The saturation field of a Heisenberg magnet on an infinite decorated chain of five sites per cell

Site i has spin sᵢ and spin vector Sᵢ (ħ = 1). H is the sum of h over all shifts of the site numbers by multiples of 5. When −BΣᵢ Sᵢᶻ is added, the fully polarized state is a ground state exactly when B ≥ B*. Enclose B* for
  (a) h = S₁·S₂ + S₁·S₅ + S₂·S₃ + S₂·S₄ + S₃·S₅ + S₃·S₈, with spin 1/2 on sites 1 and 4; 1 on sites 2, 3 and 5
  (b) h = S₁·S₂ + S₁·S₅ + S₂·S₃ + S₂·S₄ + S₃·S₅ + S₃·S₈, with spin 1 on sites 1, 4 and 5; 3/2 on site 2; 2 on site 3
  (c) h = S₁·S₂ + S₁·S₅ + 3S₂·S₃ + 2S₂·S₄ + S₃·S₅ + S₃·S₈, with all spins 3/2
  (d) h = 2S₁·S₂ + S₁·S₅ + S₂·S₃ + S₂·S₄ + S₃·S₅ + 2S₃·S₈, with all spins 1/2

Bounds are rounded outwards (lower ones down, upper ones up). Percentages come from the rounded numbers as printed.

(a) Put nᵢ = sᵢ − Sᵢᶻ ≥ 0 and let J be the couplings. Counted from the polarized state, the energy is Σ Jnᵢnⱼ + Σ (B − Σⱼ Jsⱼ)nᵢ plus the transverse exchange. With |A|² = A†A, that exchange is the cross part of W/2, where
  W = (1/4)|4S₁⁺ + S₂⁺|² + |S₁⁺ + S₅⁺|² + (1/4)|4S₂⁺ + S₃⁺|² + (1/4)|S₂⁺ + 4S₄⁺|² + (1/4)|S₃⁺ + 4S₅⁺|² + |S₃⁺ + S₈⁺|² + translates.
The rest of W is Σ κᵢSᵢ⁻Sᵢ⁺, and Sᵢ⁻Sᵢ⁺ = nᵢ(2sᵢ + 1 − nᵢ) ≤ 2sᵢnᵢ. Both W and Σ Jnᵢnⱼ are nonnegative and can be dropped. So no number of flips lowers the energy once B ≥ Σⱼ Jsⱼ + κᵢsᵢ at every site:
site | Σⱼ Jsⱼ | κᵢ | field
1 | 2 | 4 + 1 = 5 | 9/2
2 | 2 | 1/4 + 4 + 1/4 = 9/2 | 13/2
3 | 4 | 1/4 + 1/4 + 1 + 1 = 5/2 | 13/2
4 | 1 | 4 | 3
5 | 3/2 | 1 + 4 = 5 | 13/2
So B* ≤ 13/2.

One magnon, made by Σ uᵢSᵢ⁻, lowers the energy if B < Σ Jsᵢsⱼ(uᵢ − uⱼ)²/Σ sᵢuᵢ². With u = (1, −2, 8, 0, −2), changing sign from cell to cell,
  B* ≥ [3² + 2·10² + (1/2)·2² + 16²]/[(1/2)·1² + 2·2² + 8²] = 934/145 ≥ 6.4413.

Hence 6.4413 ≤ B* ≤ 6.5, a gap of 0.91% of the lower bound.

(b) Now
  W = (1/2)|2S₁⁺ + S₂⁺|² + |S₁⁺ + S₅⁺|² + (1/4)|4S₂⁺ + S₃⁺|² + (1/2)|S₂⁺ + 2S₄⁺|² + (1/4)|S₃⁺ + 4S₅⁺|² + |S₃⁺ + S₈⁺|² + translates.
It is enough that B reach these fields:
site | Σⱼ Jsⱼ | κᵢ | field
1 | 5/2 | 2 + 1 = 3 | 11/2
2 | 4 | 1/2 + 4 + 1/2 = 5 | 23/2
3 | 13/2 | 1/4 + 1/4 + 1 + 1 = 5/2 | 23/2
4 | 3/2 | 2 | 7/2
5 | 3 | 1 + 4 = 5 | 8
So B* ≤ 23/2.

With u = (1, −2, 7, 0, −2), changing sign from cell to cell,
  B* ≥ [(5/2)·3² + 5·9² + (3/2)·2² + 4·14²]/[1² + (5/2)·2² + 2·7²] = 2435/218 ≥ 11.1697.

Hence 11.1697 ≤ B* ≤ 11.5, a gap of 3.0% of the lower bound.

(c) Now
  W = (1/4)|4S₁⁺ + S₂⁺|² + |S₁⁺ + S₅⁺|² + (3/7)|S₂⁺ + S₃⁺|² + (3/14)|4S₂⁺ + 3S₃⁺|² + (1/2)|S₂⁺ + 4S₄⁺|² + (1/4)|S₃⁺ + 4S₅⁺|² + |S₃⁺ + S₈⁺|² + translates.
It is enough that B reach these fields:
site | Σⱼ Jsⱼ | κᵢ | field
1 | 3 | 4 + 1 = 5 | 21/2
2 | 9 | 1/4 + 3/7 + 24/7 + 1/2 = 129/28 | 891/56
3 | 9 | 3/7 + 27/14 + 1/4 + 1 + 1 = 129/28 | 891/56
4 | 3 | 8 | 15
5 | 3 | 1 + 4 = 5 | 21/2
So B* ≤ 891/56.

With u = (1, −5, 7, 1, −1), changing sign from cell to cell,
  B* ≥ [(27/4)·6² + (9/4)·2² + (27/4)·12² + (9/4)·8² + (9/4)·14²]/[(9/2)·1² + (3/2)·5² + (3/2)·7²] = 1206/77 ≥ 15.6623.

Hence 15.6623 ≤ B* ≤ 15.9108, a gap of 1.6% of the lower bound.

(d) Now
  W = |S₁⁺ + S₂⁺|² + (1/2)|2S₁⁺ + S₂⁺|² + |S₁⁺ + S₅⁺|² + (1/4)|4S₂⁺ + S₃⁺|² + |S₂⁺ + S₄⁺|² + (1/4)|S₃⁺ + 4S₅⁺|² + 2|S₃⁺ + S₈⁺|² + translates.
It is enough that B reach these fields:
site | Σⱼ Jsⱼ | κᵢ | field
1 | 3/2 | 1 + 2 + 1 = 4 | 7/2
2 | 2 | 1 + 1/2 + 4 + 1 = 13/2 | 21/4
3 | 3 | 1/4 + 1/4 + 2 + 2 = 9/2 | 21/4
4 | 1/2 | 1 | 1
5 | 1 | 1 + 4 = 5 | 7/2
So B* ≤ 21/4.

With u = (0, −1, 6, 0, −1), changing sign from cell to cell,
  B* ≥ [1² + (1/2)·7² + (1/2)·12²]/[1² + (1/2)·6²] = 195/38 ≥ 5.1315.

Hence 5.1315 ≤ B* ≤ 5.25, a gap of 2.3% of the lower bound.